Is there a gap in a four-state chain with the moves 01 ↔ 10, 11 ↔ 20 and 13 ↔ 22?

Each site of an infinite chain has the states |0⟩, |1⟩, |2⟩, |3⟩, and H = Σhᵢ, where hᵢ acts on 2 consecutive sites as 3P₁ + P₂ + 2P₃ + P₄, with orthogonal projectors on
P₁: 2|01⟩ − 3|10⟩
P₂: 2|11⟩ − |20⟩
P₃: |13⟩ − 2|22⟩
P₄: the span of |02⟩, |21⟩
Bound Δ, the infimum of the positive spectrum over all finite defects and domain walls between zero-energy states.

All bounds are rounded outwards (lower ones down, upper ones up). The percentage width comes from the printed bounds, as does the percentage after “at least”, which is rounded down.

The moves conserve the count N(1) + 2N(2) + 3N(3). Up to period 3, the repeating patterns on which no term acts are 0, 3, 03, 23, 003, 033, 123 and 233.

Upper bounds. H maps a finite defect in such patterns only to other shapes and positions of it, and any positive level among these is at least Δ. A search of hundreds of defects for low levels gave these examples:
- …333 11312 333…, …333 20312 333… and …333 12212 333… form a closed class, which stays in place. On it 5H = [[6,−2,−4], [−2,1,0], [−4,0,13]]. Here the lowest level is (15 − √217)/10 ≤ 0.02691.
- …333 130 333…, …333 220 333…, …333 211 333… and …333 2122 333… form a closed class, which stays in place. On it 5H = [[2,−4,0,0], [−4,9,−2,0], [0,−2,11,−4], [0,0,−4,13]]. Here the lowest level is at most 0.02236, a root of 25x⁴ − 175x³ + 389x² − 277x + 6.
- …333 1130 333…, …333 2030 333…, …333 1220 333…, …333 1211 333… and …333 12122 333… form a closed class, which stays in place. On it 5H = [[6,−2,−4,0,0], [−2,1,0,0,0], [−4,0,9,−2,0], [0,0,−2,11,−4], [0,0,0,−4,13]]. Here the lowest level is at most 0.005156.

On 3 sites, h₁+h₂ splits the strings on which it acts into connected classes. Those with the lowest nonzero levels are:
011 020 101 110 200: [[112,−26,−90,0,0], [−26,78,0,0,0], [−90,0,195,−90,0], [0,0,−90,187,−26], [0,0,0,−26,13]]/65, eigenvalues 0.0989, 0.479, 1.26, 2.44, …
012 102: [[12,−18], [−18,40]]/13, characteristic polynomial 13x² − 52x + 12, eigenvalues (26 − 2√130)/13, (26 + 2√130)/13
013 022 103: [[86,−52,−90], [−52,169,0], [−90,0,135]]/65, characteristic polynomial 65x³ − 390x² + 587x − 54, eigenvalues 0.0983, 2.44, 3.46
111 120 201 210: [[104,−26,−26,0], [−26,13,0,0], [−26,0,73,−90], [0,0,−90,200]]/65, characteristic polynomial 325x⁴ − 1950x³ + 2957x² − 948x + 48, eigenvalues 0.0622, 0.351, 1.78, 3.81
112 202: [[4,−2], [−2,6]]/5, characteristic polynomial 5x² − 10x + 4, eigenvalues (5 − √5)/5, (5 + √5)/5
130 211 220: [[2,0,−4], [0,9,−2], [−4,−2,9]]/5, characteristic polynomial 25x³ − 100x² + 97x − 2, eigenvalues 0.0211, 1.59, 2.39
131 221: [[2,−4], [−4,13]]/5, characteristic polynomial 5x² − 15x + 2, eigenvalues (15 − √185)/10, (15 + √185)/10
132 213 222: [[2,0,−4], [0,7,−4], [−4,−4,16]]/5, characteristic polynomial 25x³ − 125x² + 126x − 16, eigenvalues 0.148, 1.18, 3.68

Lower bounds. Let εₘ be the least nonzero level of m consecutive terms with open ends. Terms more than 1 apart commute, so their products are ≥ 0, and ‖h‖ ≤ 3. Squaring the block and adding its translates, as Knabe did, then gives Δ ≥ (mεₘ − 3)/(m − 1), which no length below makes positive. More flexibly, a semidefinite program makes Σᵢⱼhᵢhⱼ/(m − |i − j|) − γΣhᵢ/m + Y⊗1 − 1⊗Y ≥ 0 on the block, where Y acts on the excited states of m − 1 terms, within each class of strings that they connect. Over all translates Y cancels and only distant products are missing, so H² ≥ γH and Δ ≥ γ.
m | largest matrix | εₘ ≥ | in the class of | unknowns in Y | γ | seconds
2 | 5 | 0.0210 | 130 | 5 | fails (≈ −1.6) | 0.03
3 | 12 | 0.00487 | 1130 | 69 | fails (≈ −0.10) | 0.08
4 | 33 | 0.00487 | 31130 | 523 | fails (≈ −0.00098) | 0.4
5 | 93 | 0.00487 | 031130 | 3838 | 0.005106 | 25

What mattered at m = 5. Each version of that inequality is limited by a worst block state (uncertified), whose products at distance 0, 1, … add up to about the best γ, in units of its energy. With Y = 0 it has 5, 26, 30, 24, 15% of its energy on successive terms (averaged over degenerate states), whereas Y forces equal shares.
version | % of its energy in the leading parts of h | products by distance | γ
Y = 0 | P₃: 78, P₄: 12, P₂: 10 | 1.777, −2.179, ≈0, ≈0, ≈0 | none
no products beyond distance 1 | P₄: 60, P₃: 37, P₁: 3 | 1.424, −1.833 | none
full | P₂: 57, P₄: 35, P₃: 8, the rest: <1 | 1.0864, −1.1367, 0.0476, 0.0073, 0.0004 | 0.005106

So 0.005106 ≤ Δ ≤ 0.005156, a width of 0.97% of the upper bound. The level ε₅ ≤ 0.00488, with ≈0, ≈0, 2, 47, 51% of its energy on successive terms (averaged over its degenerate states), lies at least 4.4% below Δ: the ends put it inside the bulk gap.